Temple's inequality for a Hulthén potential with exponential terms

(a) A particle in three dimensions has H = −∇² + V with V = −4/(e^r − 1) + 4e^(−2r) (ħ²/2m = 1). E₀ is its lowest energy. Enclose E₀ from the mean and variance of H in simple states, with a proved bound on the next level.
(b) As in (a), with V = −6/(e^r − 1) + 4e^(−2r).
(c) As in (a), with V = −16/(e^r − 1) + 4e^(−2r).

Bounds are rounded outwards (lower ones down, upper ones up), and energy variances are rounded up. Gaps and percentages come from the rounded numbers as printed.

(a) The ground state has no node, so work among s states. On u = rψ, with u(0) = 0, H acts as −u″ + Vu. Put z = 1 − e^(−r) ∈ (0, 1), so that z′ = 1 − z and V = −4/z + 8 − 8z + 4z².

Let E₁ be the bottom of the rest of the spectrum in this sector. The Hulthén potential V₀ = −4/z has levels eₙ = −(4 + (n + 1)²)²/(2n + 2)² while (n + 1)² < 4, and a continuum from −4. Since
  V − V₀ − 4 = 4 − 8z + 4z² = 4(1 − z)² ≥ 0
min–max gives E₁ ≥ −4 + 4 = 0.

If E₁ ≥ ρ, then (H − E₀)(H − ρ) ≥ 0, so a state of mean energy η < ρ and variance σ² gives Temple's bounds η − σ²/(ρ − η) ≤ E₀ ≤ η. Take ρ = 0.

For u = (1 − z/3)φ with φ = z e^(−r), (H + 1)u = (−1/(3z) + 3 − 8z + 20z²/3 − 4z³/3)φ. Averaging over the normalized φ², ⟨zⁿ⁺¹⟩/⟨zⁿ⟩ = (n + 3)/(n + 5), so ⟨1/z²⟩ = 6, ⟨1/z⟩ = 2, ⟨z⟩ = 3/5, ⟨z²⟩ = 2/5, ⟨z³⟩ = 2/7, ⟨z⁴⟩ = 3/14, ⟨z⁵⟩ = 1/6 and ⟨z⁶⟩ = 2/15. Then
  ‖u‖² = ⟨1 − 2z/3 + z²/9⟩ = 1 − 2/5 + 2/45 = 29/45
  (u, (H + 1)u) = ⟨−1/(3z) + 28/9 − 9z + 28z²/3 − 32z³/9 + 4z⁴/9⟩ = −2/3 + 28/9 − 27/5 + 56/15 − 64/63 + 2/21 = −1/7
  ‖(H + 1)u‖² = ⟨1/(9z²) − 2/z + 43/3 − 472z/9 + 944z²/9 − 344z³/3 + 592z⁴/9 − 160z⁵/9 + 16z⁶/9⟩ = 2/3 − 4 + 43/3 − 472/15 + 1888/45 − 688/21 + 296/21 − 80/27 + 32/135 = 13/135
so η = −1 + (−1/7)/(29/45) = −248/203 and σ² = (13/135)/(29/45) − (45/203)² < 0.101. Thus E₀ ≥ −248/203 − 0.101/(248/203) > −1.3044.

So −1.3044 ≤ E₀ ≤ −1.2216, a gap of 6.8% of the binding energy. Numerically (uncertified) E₀ ≈ −1.22355. On the same scale the lower bound misses it by 6.6%, and the upper by 0.16%. Weinstein's η − σ, which is first order in σ, gives only E₀ ≥ −1.5395 for this state.

(b) Put z = 1 − e^(−r) ∈ (0, 1), so that z′ = 1 − z and V = −6/z + 10 − 8z + 4z².

The Hulthén potential V₀ = −6/z has levels eₙ = −(6 + (n + 1)²)²/(2n + 2)² while (n + 1)² < 6, and a continuum from −6. Since
  V − V₀ − 6 = 4 − 8z + 4z² = 4(1 − z)² ≥ 0
min–max gives E₁ ≥ −25/4 + 6 = −1/4.

Take ρ = −1/4.

For u = (1 − 2z/5)φ with φ = z e^(−2r), (H + 5)u = (−1/(5z) + 14/5 − 38z/5 + 36z²/5 − 8z³/5)φ. Averaging over the normalized φ², ⟨zⁿ⁺¹⟩/⟨zⁿ⟩ = (n + 3)/(n + 7), so ⟨1/z²⟩ = 15, ⟨1/z⟩ = 3, ⟨z⟩ = 3/7, ⟨z²⟩ = 3/14, ⟨z³⟩ = 5/42, ⟨z⁴⟩ = 1/14, ⟨z⁵⟩ = 1/22 and ⟨z⁶⟩ = 1/33. Then
  ‖u‖² = ⟨1 − 4z/5 + 4z²/25⟩ = 1 − 12/35 + 6/175 = 121/175
  (u, (H + 5)u) = ⟨−1/(5z) + 72/25 − 218z/25 + 256z²/25 − 112z³/25 + 16z⁴/25⟩ = −3/5 + 72/25 − 654/175 + 384/175 − 8/15 + 8/175 = 131/525
  ‖(H + 5)u‖² = ⟨1/(25z²) − 28/(25z) + 272/25 − 1136z/25 + 2468z²/25 − 592z³/5 + 1904z⁴/25 − 576z⁵/25 + 64z⁶/25⟩ = 3/5 − 84/25 + 272/25 − 3408/175 + 3702/175 − 296/21 + 136/25 − 288/275 + 64/825 = 337/1925
so η = −5 + (131/525)/(121/175) = −1684/363 and σ² = (337/1925)/(121/175) − (131/363)² < 0.123. Thus E₀ ≥ −1684/363 − 0.123/(−1/4 + 1684/363) > −4.6672.

So −4.6672 ≤ E₀ ≤ −4.6391, a gap of 0.61% of the binding energy. Numerically (uncertified) E₀ ≈ −4.64007. On the same scale the lower bound misses it by 0.58%, and the upper by 0.021%. Weinstein's η − σ, which is first order in σ, gives only E₀ ≥ −4.9899 for this state.

(c) Put z = 1 − e^(−r) ∈ (0, 1), so that z′ = 1 − z and V = −16/z + 20 − 8z + 4z².

The Hulthén potential V₀ = −17/z has levels eₙ = −(17 + (n + 1)²)²/(2n + 2)² while (n + 1)² < 17, and a continuum from −17. Since
  z(V − V₀ − 17) = 1 + 3z − 8z² + 4z³ = (1 − z)[4z(1 − z) + 1] ≥ 0
min–max gives E₁ ≥ −441/16 + 17 = −169/16.

Take ρ = −169/16.

For u = (1 − z/2)φ with φ = z e^(−7r), (H + 53)u = (−4z + 8z² − 2z³)φ. Averaging over the normalized φ², ⟨zⁿ⁺¹⟩/⟨zⁿ⟩ = (n + 3)/(n + 17), so ⟨z⟩ = 3/17, ⟨z²⟩ = 2/51, ⟨z³⟩ = 10/969, ⟨z⁴⟩ = 1/323, ⟨z⁵⟩ = 1/969 and ⟨z⁶⟩ = 4/10659. Then
  ‖u‖² = ⟨1 − z + z²/4⟩ = 1 − 3/17 + 1/102 = 5/6
  (u, (H + 53)u) = ⟨−4z + 10z² − 6z³ + z⁴⟩ = −12/17 + 20/51 − 20/323 + 1/323 = −19/51
  ‖(H + 53)u‖² = ⟨16z² − 64z³ + 80z⁴ − 32z⁵ + 4z⁶⟩ = 32/51 − 640/969 + 80/323 − 32/969 + 16/10659 = 1952/10659
so η = −53 + (−19/51)/(5/6) = −4543/85 and σ² = (1952/10659)/(5/6) − (38/85)² < 0.0199. Thus E₀ ≥ −4543/85 − 0.0199/(−169/16 + 4543/85) > −53.44753.

So −53.44753 ≤ E₀ ≤ −53.44705, a gap of 0.00090% of the binding energy. Numerically (uncertified) E₀ ≈ −53.447234. On the same scale the lower bound misses it by 0.00055%, and the upper by 0.00034%. Weinstein's η − σ, which is first order in σ, gives only E₀ ≥ −53.58813 for this state.